Free energy of the spin-½ XY antiferromagnet in a field on the dice lattice at T = 4

The infinite dice lattice has sites A, B and C in each cell (x,y). The bonds are A–B, A–B(−1,0), A–B(0,−1), B–C, B–C(−1,0), B–C(0,−1) and their translates, where a bare letter means cell 0. Each site has Pauli matrices X, Y, Z, and H is the sum of XᵢXⱼ + YᵢYⱼ over bonds and −2 Zᵢ over sites. Bound f = −T ln tr e^(−H/T) per site.

Bounds are rounded outwards (lower ones down, upper ones up). Gaps and their scale Δ come from the printed numbers, and Δ is rounded up.

Cover the lattice with copies of a tile of N sites. The product of their Gibbs states gives Nf ≤ −T ln tr e^(−H_tile/T) + ⟨cut bonds⟩ (Gibbs–Bogoliubov). For a lower bound, put bonds related by H's symmetries in one class, and divide each coupling in the tile by the share of its class that the tiles keep. H is then the mean of that tiling's symmetric images, and as f is concave in H, Nf is at least the scaled tile's free energy.

The tile 1 = A, 2 = B, 3 = C has these levels, with Sᶻ = ΣZᵢ/2.
Sᶻ = ±1/2: on ↑↑↓, ↑↓↑, ↓↑↑, [0, 2, 0; 2, 0, 2; 0, 2, 0] gives −2√2, 0, 2√2
Sᶻ = ±3/2: 0
These are without the field, which adds −4 Sᶻ.
The trace is e^(3/2) + e^(1.21) + e^(1/2) + e^(0.21) + e^(−0.21) + … ≈ 12.646, and the cut bonds average zero, so f ≤ −3.3831. Scaling 1–2, 2–3 by 3 makes the trace e^(2.621) + e^(1.62) + e^(3/2) + e^(1/2) + e^(−1/2) + … ≈ 26.044, so f ≥ −4.3464.

These are the bounds from the most compact tiles found, with times that leave out that search.
N | bonds kept | f ≥ | f ≤ | time
3 | 2 of 6 | −4.3464 | −3.3831 | 0.02 s
6 | 6 of 12 | −4.0259 | −3.4499 | 0.01 s
9 | 11 of 18 | −3.9040 | −3.4957 | 0.09 s
12 | 16 of 24 | −3.8525 | −3.5183 | 3 s

Now order the sites by y, then x, then letter. Give each a shield, a few earlier sites, and let h be its bonds to earlier sites plus its field. By strong subadditivity, f is at least the mean over sites of ⟨h⟩ − T[S(site and shield) − S(shield)]. Each term alone is at least −T ln λmax(R), where R is e^(−h/T) traced over the site.
A has the earlier neighbours B(−1,0), B(0,−1), and R has eigenvalues 2.255, 2.483, 2.570, 2.798. Its shield then grows by C(−1,0), C(0,−1), B(1,−1).
B has the earlier neighbours A, C(−1,0), C(0,−1), and R has eigenvalues 2.367 (×2), 2.410 (×2), 2.604, 2.737, 3.213, 3.259. Its shield then grows by B(1,−1), C(1,−1).
C has the earlier neighbour B, and R has eigenvalues 2.367, 2.410. Its shield then grows by C(1,−1), B(2,−1), B(1,−1), C(2,−1).
So −(4/3) ln(2.798 × 3.259 × 2.410) gives f ≥ −4.12. The Markov entropy decomposition instead minimizes that mean over density matrices that agree wherever their images under H's symmetries overlap, with shields grown to k sites. Its gap to the best tiling's f ≤ −3.5183 is given relative to Δ = 0.903, the most that the best lower bound lets f lie below −T ln 2.
k | unknown averages | f ≥ | gap/Δ | time
1 | 30 | −3.8561 | 37% | 0.2 s
2 | 36 | −3.7946 | 31% | 0.2 s
3 | 82 | −3.7442 | 25% | 0.3 s
4 | 264 | −3.6761 | 17% | 1 s
5 | 1239 | −3.6746 | 17% | 9 s

These are some uncertified averages in the density matrices that attain those bounds, with a dash where none of them holds the sites.
average | k = 1 | k = 2 | k = 5
⟨XX⟩ on A, B | −0.300 | −0.277 | −0.223
⟨Z⟩ on A | 0.373 | 0.386 | 0.400
⟨Z⟩ on B | 0.314 | 0.316 | 0.343
⟨XX⟩ on B(−1,0), B(0,−1) | 0.520 | 0.518 | 0.112
⟨XX⟩ on A, C(−1,0) | 0.473 | 0.376 | 0.102
⟨XX⟩ on C(−1,0), C(0,−1) | 0.473 | 0.195 | 0.069
⟨XX⟩ on B, C(1,−1) | – | −0.426 | −0.065

With translations as the only lattice symmetry, k = 3 gives −3.7867. For comparison, the high-temperature series −T ln 2 − 4T⁻¹ + 10T⁻³ is no bound. It is set beside the bounds on f here.
T | k = 3 ≥ | tiles ≤ | series
16 | −11.354 | −11.297 | −11.338
8 | −6.063 | −5.948 | −6.026
4 | −3.745 | −3.518 | −3.616
2 | −2.990 | −2.594 | −2.136
1 | −2.876 | −2.334 | 5.307